Weighted Anderson clusters for the spin-½ Heisenberg chain with bond pattern J, J, J′, J′

Each cell n ∈ ℤ has spins aₙ, bₙ, cₙ and dₙ of length ½ (ħ = 1), and

H = Σₙ [aₙ·bₙ + bₙ·cₙ + 0.5 (cₙ·dₙ + dₙ·aₙ₊₁)].

Bound the ground-state energy per cell, e, by sharing each coupling among its copies in a finite cluster, equally and then optimally.

Gaps and percentage ranges come from the printed, rounded bounds, and the ranges are rounded outwards (lower ends down, upper ends up).

If the translates of K add up to H, then e is at least K's lowest level. All bounds are verified and rounded outwards. On the consecutive sites d₁, a₂, b₂, c₂, d₂ (written d₁…d₂), equal shares give

K = a₂·b₂ + b₂·c₂ + (1/2) (c₂·d₂ + d₁·a₂).

The sectors of K begin at −(2 + √13)/4 ≈ −1.4014 for total spin ½ (5 multiplets), −0.862 for 3/2 (4) and 0.75 for 5/2 (1). So e ≥ −1.402.

On c₁…a₃, equal shares give

K = a₂·b₂ + b₂·c₂ + (1/4) (c₁·d₁ + c₂·d₂ + d₁·a₂ + d₂·a₃).

The sectors of K begin at −1.438 for total spin ½ (14 multiplets), −1.159 for 3/2 (14), −0.799 for 5/2 (6) and 0.75 for 7/2 (1). So e ≥ −1.438.

The lowest multiplet has ⟨c₁·d₁⟩ = −0.64 and ⟨c₂·d₂⟩ = −0.25; ⟨d₁·a₂⟩ = −0.25 and ⟨d₂·a₃⟩ = −0.64. To first order, moving part of a positive coupling to a copy with a higher mean raises the level. Optimizing and rounding gives

K = a₂·b₂ + b₂·c₂ + 0.1 c₁·d₁ + 0.4 c₂·d₂ + 0.4 d₁·a₂ + 0.1 d₂·a₃.

The sectors of K begin at −1.3845 for total spin ½, −1.282 for 3/2, −0.835 for 5/2 and 0.75 for 7/2. So e ≥ −1.385.

Matrix-product states of bond dimension χ give e ≤ −1.303 (χ = 2), −1.344 (χ = 4), −1.349 (χ = 8), −1.3506 (χ = 16) and −1.3507 (χ = 32 to 48). For 13 of the 36 clusters tried, picked by their results, the table has the lower bound with equal shares, that level's total spin, and the bound with optimized shares. A gap is the distance to −1.3507 as a fraction of |e| ≈ 1.3507.

cluster | spins | states | equal shares | total spin | gap | optimized | gap | time
d₁…d₂ | 5 | 32 | −1.402 | ½ | 3.8% | −1.402 | 3.8% | 0.01 s
c₁…d₂ | 6 | 64 | −1.415 | 0 | 4.8% | −1.402 | 3.8% | 0.04 s
c₁…a₃ | 7 | 128 | −1.438 | ½ | 6.5% | −1.385 | 2.5% | 0.03 s
a₁…d₂ | 8 | 256 | −1.413 | 0 | 4.6% | −1.385 | 2.5% | 0.08 s
a₁…a₃ | 9 | 512 | −1.413 | ½ | 4.6% | −1.373 | 1.7% | 0.07 s
b₁…b₃ | 9 | 512 | −1.497 | ½ | 11% | −1.377 | 1.9% | 0.07 s
c₁…c₃ | 9 | 512 | −1.413 | ½ | 4.6% | −1.373 | 1.7% | 0.08 s
d₁…d₃ | 9 | 512 | −1.385 | ½ | 2.5% | −1.369 | 1.4% | 0.07 s
c₁…d₃ | 10 | 1024 | −1.392 | 0 | 3.1% | −1.369 | 1.4% | 0.1 s
c₁…a₄ | 11 | 2048 | −1.411 | ½ | 4.5% | −1.366 | 1.1% | 0.2 s
b₁…a₄ | 12 | 4096 | −1.447 | 0 | 7.1% | −1.366 | 1.1% | 0.5 s
d₁…d₄ | 13 | 8192 | −1.376 | ½ | 1.9% | −1.3601 | 0.70% | 0.4 s
c₁…d₄ | 14 | 16384 | −1.382 | 0 | 2.3% | −1.3601 | 0.70% | 1 s

So −1.3601 ≤ e ≤ −1.3507. The lower bound comes from the row d₁…d₄, by a separate certificate that is not printed. Optimized, d₁…d₃ already beats the −1.376 of 13 spins with equal shares. The cluster b₁…b₃, which cuts a₁·b₁ on the left and b₃·c₃ on the right, leaves an optimized gap of 0.0263, which is 1.4 times the 0.0183 of d₁…d₃, which cuts c₁·d₁ on the left and d₃·a₄ on the right. On c₁…a₄ optimizing gains 0.045. With the rest kept equal, reweighting aₙ·bₙ and bₙ·cₙ alone recovers 3% of the unrounded gain; cₙ·dₙ and dₙ·aₙ₊₁ alone, 97%.

On d₁…d₄, the rounded shares below, listed from left to right, prove e ≥ −1.3602. This cluster's −1.3601 in the table above uses the shares before rounding. At the optimum, some state of the lowest level gives all copies of a term one mean. The means are uncertified.

term | copies' means at equal shares | new shares | common mean at the optimum | trial state
aₙ·bₙ | −0.41, −0.48, −0.53 | 0.2, 0.53, 0.27 | −0.478 | −0.477
bₙ·cₙ | −0.53, −0.48, −0.41 | 0.27, 0.53, 0.2 | −0.478 | −0.479
cₙ·dₙ | −0.32, −0.41, −0.55 | 0.19, 0.26, 0.05 | −0.404 | −0.393
dₙ·aₙ₊₁ | −0.55, −0.41, −0.32 | 0.05, 0.26, 0.19 | −0.404 | −0.396

The classical energy is −0.75, so fluctuations deepen it by 80.0 to 81.4%. Linear spin-wave theory gives −1.3153, above [−1.3601, −1.3507].

With coupling J on cₙ·dₙ and dₙ·aₙ₊₁, the cluster c₁…a₃ has these rounded best shares. The upper bounds use χ ≤ 16.

J | equal-share bound | shares of cₙ·dₙ | dₙ·aₙ₊₁ | e ≥ | e ≤
0.25 | −1.216 | 0.03125, 0.21875 | 0.21875, 0.03125 | −1.182 | −1.163
0.75 | −1.664 | 0.25, 0.5 | 0.5, 0.25 | −1.607 | −1.555
1 | −1.894 | 0.25, 0.75 | 0.75, 0.25 | −1.829 | −1.772
1.5 | −2.361 | 0.5, 1 | 1, 0.5 | −2.292 | −2.228